Grand potential of free fermions on the hyperhoneycomb lattice at T = 1/2

The infinite hyperhoneycomb lattice has sites A, B, C and D in each cell (r₁,r₂,r₃). The bonds are A–B, A–B(0,−1,0), A–D(0,0,−1), B–C, C–D, C–D(−1,0,0) and their translates, where a bare letter means cell 0. Spinless fermions hop with the one-particle matrix h, whose elements are −1 on every bond, at zero chemical potential. With Boltzmann's constant 1, bound W = −T ln 2 − Ω, where Ω is the grand potential per site.

Bounds are rounded outwards (lower ones down, upper ones up), and the gaps between them come from the printed numbers.

Over h's eigenvalues ε, Ω = ⟨ε⟩/2 − T⟨ln 2cosh(ε/2T)⟩. So W is the mean of g(x) = (1/2) ln cosh(√x) over the spectrum of x = h². As a sum of T ln(1 + x/ν²) over Matsubara frequencies ν, g has derivatives of alternating sign. The largest absolute row sum of h is 3, so x ≤ 9.

Summing the squares in a row of hᵏ gives the diagonal of h²ᵏ.
h²: 3×1² = 3; h⁴: 3² + 6×1² = 15; h⁶: 3×5² + 12×1² = 87; h⁸: 15² + 6×7² + 24×1² = 543.

For k = 0, 1, …, the moments mₖ = ⟨xᵏ⟩ begin 1, 3, 15, 87, 543, 3563, 24315, 171419. The means of (9 − x)xᵏ begin 6, 12, 48, 240, 1324, 7752.

A Gauss, Radau or Lobatto rule replaces the spectrum by a few weighted nodes with the same moments up to order K, fixing none, one or both ends of x's range as nodes. The others are the roots of a polynomial that is orthogonal under the weight which vanishes at those ends. The rule integrates a Hermite interpolant of g, whose remainder has one sign, so rules with a node at 0 give lower bounds and the others upper bounds.
K = 1: Lobatto gives (2/3) g(0) + (1/3) g(9), so W ≥ 0.384.
   Gauss gives g(3), so W ≤ 0.535.
K = 2: Radau gives (2/5) g(0) + (3/5) g(5), so W ≥ 0.466.
   Radau gives (6/7) g(2) + (1/7) g(9) ≈ 0.334 + 0.165, so W ≤ 0.499.
K = 3: Lobatto gives (1/3) g(0) + (3/5) g(4) + (1/15) g(9) ≈ 0 + 0.39750 + 0.07698, so W ≥ 0.4744.
   Gauss, from the roots of x² − 7x + 6, gives (3/5) g(1) + (2/5) g(6) ≈ 0.1301 + 0.3528, so W ≤ 0.4829.
K = 4: Radau, from the roots of x² − 9x + 16, gives (1/4) g(0) + 0.46595 g((9 − √17)/2) + 0.28405 g((9 + √17)/2) ≈ 0 + 0.21235 + 0.26620, so W ≥ 0.4785.
   Radau, from the roots of x² − 6x + 4, gives 0.52715 g(3 − √5) + 0.44059 g(3 + √5) + (1/31) g(9) ≈ 0.08998 + 0.35365 + 0.03725, so W ≤ 0.4809.
K = 5: Lobatto, from the roots of 12x² − 91x + 124, gives (19/93) g(0) + 0.418348 g((91 − √2329)/24) + 0.356894 g((91 + √2329)/24) + (17/831) g(9) ≈ 0 + 0.148171 + 0.307596 + 0.023621, so W ≥ 0.47938.
   Gauss, from the roots of 6x³ − 71x² + 215x − 102, gives 0.45625 g(0.58010) + 0.3775265 g(4.092512) + 0.166226 g(7.16072) ≈ 0.060613 + 0.254300 + 0.165190, so W ≤ 0.48011.
K = 6: Radau, from the roots of 51x³ − 702x² + 2714x − 2443, gives (394/2443) g(0) + 0.383905 g(1.29057) + 0.35175837 g(4.9013801) + 0.1030593 g(7.57276) ≈ 0 + 0.103848 + 0.269557 + 0.106294, so W ≥ 0.47969.
   Radau, from the roots of 114x³ − 1152x² + 2903x − 1150, gives 0.4115 g(0.4850) + 0.3158 g(3.281) + 0.25937 g(6.3393) + 0.01334 g(9) ≈ 0.04632 + 0.18073 + 0.23747 + 0.01540, so W ≤ 0.47992.

Gaps are relative to the last row's midpoint, W ≈ 0.480, and some odd K are skipped.
K | W ≥ | W ≤ | gap/W
6 | 0.47969 | 0.47992 | 0.048%
7 | 0.479773 | 0.479844 | 0.015%
8 | 0.479803 | 0.479826 | 0.0048%
10 | 0.4798137 | 0.4798162 | 0.00052%
12 | 0.47981490 | 0.47981518 | 5.8×10⁻⁵%
These rules and 14 exact moments took 0.4 s. The high-temperature series begins 3/4 − 5/8 + 29/30 − 3077/1680 ≈ −0.7399, with growing terms from the second on. At K = 8, knowing only x ≤ 18 gives W ≤ 0.479835, and having no ceiling W ≤ 0.479844, which multiply the gap by 1.4 and 1.8.

The derivatives of ½√x tanh(√x/2T) and of √x alternate too. At K = 12, the first gives the energy −0.6989412 ≤ ⟨H − μN⟩ ≤ −0.6989378 per site, hence for the entropy s = (⟨H − μN⟩ − Ω)/T, 0.2548945 ≤ s ≤ 0.2549020. The second gives −0.7715 ≤ Ω ≤ −0.7655 at T = 0.